Eight s and d bosons between the U(5), O(6) and SU(3) limits: the lowest L = 8 level

In the interacting boson model of a nucleus, eight bosons occupy one s and five d states. With n_d the number of d bosons, d̃_m = (−1)^m d_(−m) and T_k = [d† × d̃] coupled to rank k,
H = 40 n_d − Q·Q + n_d², Q = d†s + s†d̃ − 0.6 (√7/2) T₂,
in units of the quadrupole strength. Bound E, the lowest energy with angular momentum L = 8.

After allowing for any numerical error, bounds are rounded outwards (lower ones down, upper ones up), and gaps come from the printed numbers. In the pair matrices, diagonal elements are rounded down, and the others away from zero.

Q = 0.4 Q′ + 0.6 Q″ mixes generators of O(6) and SU(3), so Q·Q = 0.4 Q′·Q′ + 0.6 Q″·Q″ − 0.42 T₂·T₂. In the labels σ of O(6) and τ of O(5), Q′·Q′ = σ(σ + 4) − τ(τ + 3), while Q″·Q″ = C/2 − 3L(L + 1)/8 with the SU(3) Casimir C = λ² + μ² + λμ + 3λ + 3μ, and T₂·T₂ = [4n_d(n_d + 5) − 4τ(τ + 3) + L(L + 1)]/14. So at L = 8, H = f − 0.4 σ(σ + 4) − 0.3 C, with f = 40.6 n_d + 1.12 n_d² + 0.28 τ(τ + 3) + 18.36, and E is at least the sum of the parts' minima. This L allows τ = 4, 5, 6, 7, 8 with n_d = τ, τ + 2, …, and f is least at n_d = 4, τ = 4. With σ ≤ 8 and C ≤ 16·19 (at λ = 16, μ = 0), E ≥ 206.52 − 38.4 − 91.2 ≥ 76.92. The first two parts both conserve τ, and together are tridiagonal in n_d, since σ(σ + 4) = 8·12 − P†P with P = d̃·d̃ − s². At τ = 4 the diagonal is (172.92, 282.92, 408.28) and the off-diagonal −0.4·(√312, √120), with no eigenvalue below 172.46. Next, τ = 5 has none below 224.31, τ = 6 none below 279.71 and τ = 7 none below 338.64, nor does the remaining τ. So E ≥ 172.46 − 91.2 ≥ 81.26.

H is also a sum over 28 pairs, once one-body terms are shared among 7 partners. On the pair states (s², d²) of spin 0, (sd, d²) of spin 2 and d² of spin 4, the pair Hamiltonian, rounded so that its lowest eigenvalues can only fall, is [−1.4286, −4.4722; −4.4722, 11.9885], [2.91, 2.245; 2.245, 13.5185] and 12.8885, with lowest eigenvalues ≥ −2.7827, 2.4544 and 12.8885. So E ≥ 28·(−2.7827) ≥ −77.92. Fixing ⟨L·L⟩ = 72 gives 52.36.

Squares of one-body operators can't be negative, so they can be subtracted from H first, as can any multiple of L·L − 72, which vanishes in this sector. The best choice, rounded, is O₁†·O₁ + 1.47 (L·L − 72), with O₁ = −0.3 d†s + 1.3 s†d̃. The pair matrices become [2.2228, −2.7281; −2.7281, 30.4057], [3.3442, 2.245; 2.245, 23.1157] and 1.9057, with lowest eigenvalues ≥ 1.9611, 3.0924 and 1.9057. So E ≥ 28·1.9057 ≥ 53.35. Unrounded, the bound is 54.62. Reoptimized, it falls to 52.36 without the squares of rank 2, while any other one kind can be left out to these digits.

The lowest L = 8 states of the three symmetry limits, and diagonalization (32 states), give upper bounds. The relaxations' moments are uncertified.
source | bound on E | ⟨n_d⟩ | ⟨n_d²⟩ | ⟨Q·Q⟩
U(5) vibrator | ≤ 115.33 | 4.00 | 16.00 | 60.68
O(6) γ-soft rotor | ≤ 134.93 | 4.67 | 22.75 | 74.49
SU(3) rotor | ≤ 173.80 | 5.78 | 34.60 | 91.91
diagonalization | ≤ 107.94 | 4.14 | 17.30 | 74.84
with squares (30 ms) | ≥ 54.62 | 2.21 | 17.68 | 51.48
pairs and L·L (20 ms) | ≥ 52.36 | 2.38 | 19.01 | 61.67
So 81.26 ≤ E ≤ 107.94, with the lower bound from the tridiagonal matrices. Relative to the quadrupole energy 74.84, the gaps are 41% for the separate Casimirs, 36% for the tridiagonal bound, 74% for pairs with ⟨L·L⟩ fixed and 71% with squares. Those last two fix only the mean of L·L, and mixing 9/34 of the true L = 16 level into the L = 0 one meets that at the energy (9/34)·360.88 + (25/34)·(−48.42) ≈ 59.92, which no positivity condition could exclude.

Two lower bounds and the upper bound, for even L up to 8:
L | tridiagonal | with squares | E ≤
0 | −108.33 | −48.62 | −48.42
2 | −69.51 | −40.11 | −18.72
4 | −24.93 | −20.14 | 17.24
6 | 25.34 | 11.30 | 59.51
8 | 81.26 | 54.62 | 107.94
E(2) − E(0) lies between 8.31 and 29.90, and the ratio [E(4) − E(0)]/[E(2) − E(0)] between 0.95 and 7.91.